Six strictly correlated electrons in a Gaussian dot with a dome-shaped core

In the continuous plane, six electrons have a density ρ that is the sum of a part ∝ (1 − r²/4)^(3/2) for r < 2, holding 4, and a part ∝ exp(−r²/4), holding 2. Pairs at distance d repel with w = 1/√(d² + 1). V is the least mean repulsion of any plan, a joint distribution of the 6 positions with density ρ.

Bounds on V are rounded outwards (lower ones down, upper ones up), and percentages come from the printed numbers unless stated otherwise.

A first bound uses only ∫r²ρ = 4·(8/7) + 2·4 = 88/7. As Σ_{i<j} d² = 6Σ|r_i|² − |Σr_i|², the mean d² of the 15 pairs is at most (2/5)·(88/7) ≈ 5.03, and since w is falling and convex in d², V is at least 15 times w at that d²: V ≥ 6.10.

Upper bounds. The mean number N(r) within r is 1, 2, … at r = 0.596, 0.876, 1.13, 1.39, 1.77. Cut ρ into 2400 thin annuli of equal weight, deal them into 400 equally likely configurations, optimize each one's angles and rotate it at random. Placing electrons at N(r) = t, 1 + t, 2 + t, … for 0 < t < 1 gives V ≤ 7.3026, the zigzag t, 2 − t, 2 + t, 4 − t, 4 + t, … gives 7.2786, and annealing the deal gives 7.2730 (5 s).

Lower bounds. Suppose w ≥ g = u(r) + u(r′) + Σ_{l≤L} K_l(r, r′) cos lθ at all radii and mutual angles θ, where each kernel K_l is positive semidefinite. Summed over all pairs and self-pairs, its term is a sum of squared multipole moments, which average at least those of ρ (zero for l > 0). So V ≥ 5∫ρu + ½∬ρρK₀ − ½Σ∫ρK_l(r, r). A semidefinite program finds g in 18 radial splines, and interval arithmetic checks it everywhere, lowering it slightly where needed. Gaps to the best plan are relative to its repulsion:
L | unknowns | V ≥ | gap | time | g at r = r′ = 1.1
0 | 171 | 6.0786 | 16% | 5 s | 0.414
1 | 342 | 7.0826 | 2.6% | 8 s | 0.536 + 0.151 cos θ
2 | 513 | 7.2476 | 0.35% | 7 s | 0.577 + 0.201 cos θ + 0.037 cos 2θ
3 | 684 | 7.2635 | 0.13% | 9 s | 0.592 + 0.223 cos θ + 0.053 cos 2θ + 0.009 cos 3θ
4 | 855 | no gain | 0.13% | 13 s | 0.592 + 0.223 cos θ + 0.053 cos 2θ + 0.009 cos 3θ
Terms of g under 0.0005 in size are left out.

So 7.2635 ≤ V ≤ 7.2730. What follows is uncertified. In the best plan, multipole fluctuations account for 16% of the unrounded gap (l = 0), 7% (l = 1), 4% (l = 2) and 4% (l = 3). The rest is any other l, w − g on the plan's pairs, and discretization.

The bound's derivative approximates the Kantorovich potential v = δV/δρ; a trap −v would balance the repulsion. The last three columns are averages over the best plan, for an electron at r and for the count within r:
r | N(r) | ρ | v − v(3) | outward force | distance to nearest neighbour | count's variance
0.26 | 0.20 | 0.93 | 1.79 | 0.25 | 1.1 | 0.16
0.46 | 0.61 | 0.88 | 1.72 | 0.45 | 1.1 | 0.24
0.64 | 1.14 | 0.82 | 1.62 | 0.61 | 1.1 | 0.14
0.79 | 1.67 | 0.75 | 1.52 | 0.72 | 1.1 | 0.55
0.93 | 2.21 | 0.68 | 1.41 | 0.78 | 1.1 | 0.76
1.1 | 2.90 | 0.58 | 1.27 | 0.84 | 1.2 | 0.25
1.2 | 3.29 | 0.52 | 1.19 | 0.85 | 1.2 | 0.81
1.3 | 3.68 | 0.45 | 1.10 | 0.85 | 1.2 | 0.78
1.5 | 4.35 | 0.32 | 0.937 | 0.83 | 1.3 | 0.75
1.7 | 4.87 | 0.19 | 0.775 | 0.78 | 1.4 | 0.21
2.2 | 5.40 | 0.047 | 0.424 | 0.63 | 1.8 | 0.24
3 | 5.79 | 0.017 | 0 | 0.43 | 2.4 | 0.17

How closely the rounded series for g follow w at r = r′ = 1.1:
θ | w | L = 1 | L = 2 | L = 4
15° | 0.961 | 0.682 | 0.803 | 0.860
30° | 0.869 | 0.667 | 0.770 | 0.812
45° | 0.765 | 0.643 | 0.719 | 0.743
60° | 0.673 | 0.612 | 0.659 | 0.668
75° | 0.598 | 0.575 | 0.597 | 0.597
90° | 0.541 | 0.536 | 0.540 | 0.539
105° | 0.497 | 0.497 | 0.493 | 0.495
120° | 0.465 | 0.461 | 0.458 | 0.463
150° | 0.426 | 0.405 | 0.421 | 0.425
180° | 0.414 | 0.385 | 0.413 | 0.413

Each program's dual is a relaxed pair distribution. In any plan 6 + 2⟨Σ_{i<j} cos lθ⟩ is a mean square, but these distributions need to keep it nonnegative only for l ≤ L:
l | L = 1 | L = 2 | L = 4 | plan
1 | 0.4 | 0.3 | 0.3 | 0.2
2 | −18 | 1.2 | 1.5 | 1.3
3 | 19 | −11 | 0.6 | 0.2
4 | 21 | 26 | 7 | 4
5 | −10 | 3 | 11 | 8
6 | 2.6 | 10 | 4 | 14

Some of the plan's configurations, as radii and angles from the outermost, with their repulsion before rounding:
3.9 at 0°, 1.3 at 137°, 1.3 at 230°, 0.98 at 51°, 0.95 at 315°, 0.18 at 180°: repulsion 6.87
2.9 at 0°, 1.4 at 144°, 1.4 at 241°, 0.95 at 62°, 0.78 at 322°, 0.32 at 184°: repulsion 7.14
2.7 at 0°, 1.2 at 141°, 1.2 at 282°, 1.0 at 210°, 1.0 at 69°, 0.42 at 352°: repulsion 7.33
2.1 at 0°, 1.7 at 140°, 1.5 at 246°, 0.88 at 66°, 0.64 at 317°, 0.49 at 184°: repulsion 7.35
1.8 at 0°, 1.7 at 128°, 1.6 at 239°, 0.76 at 62°, 0.68 at 305°, 0.56 at 181°: repulsion 7.39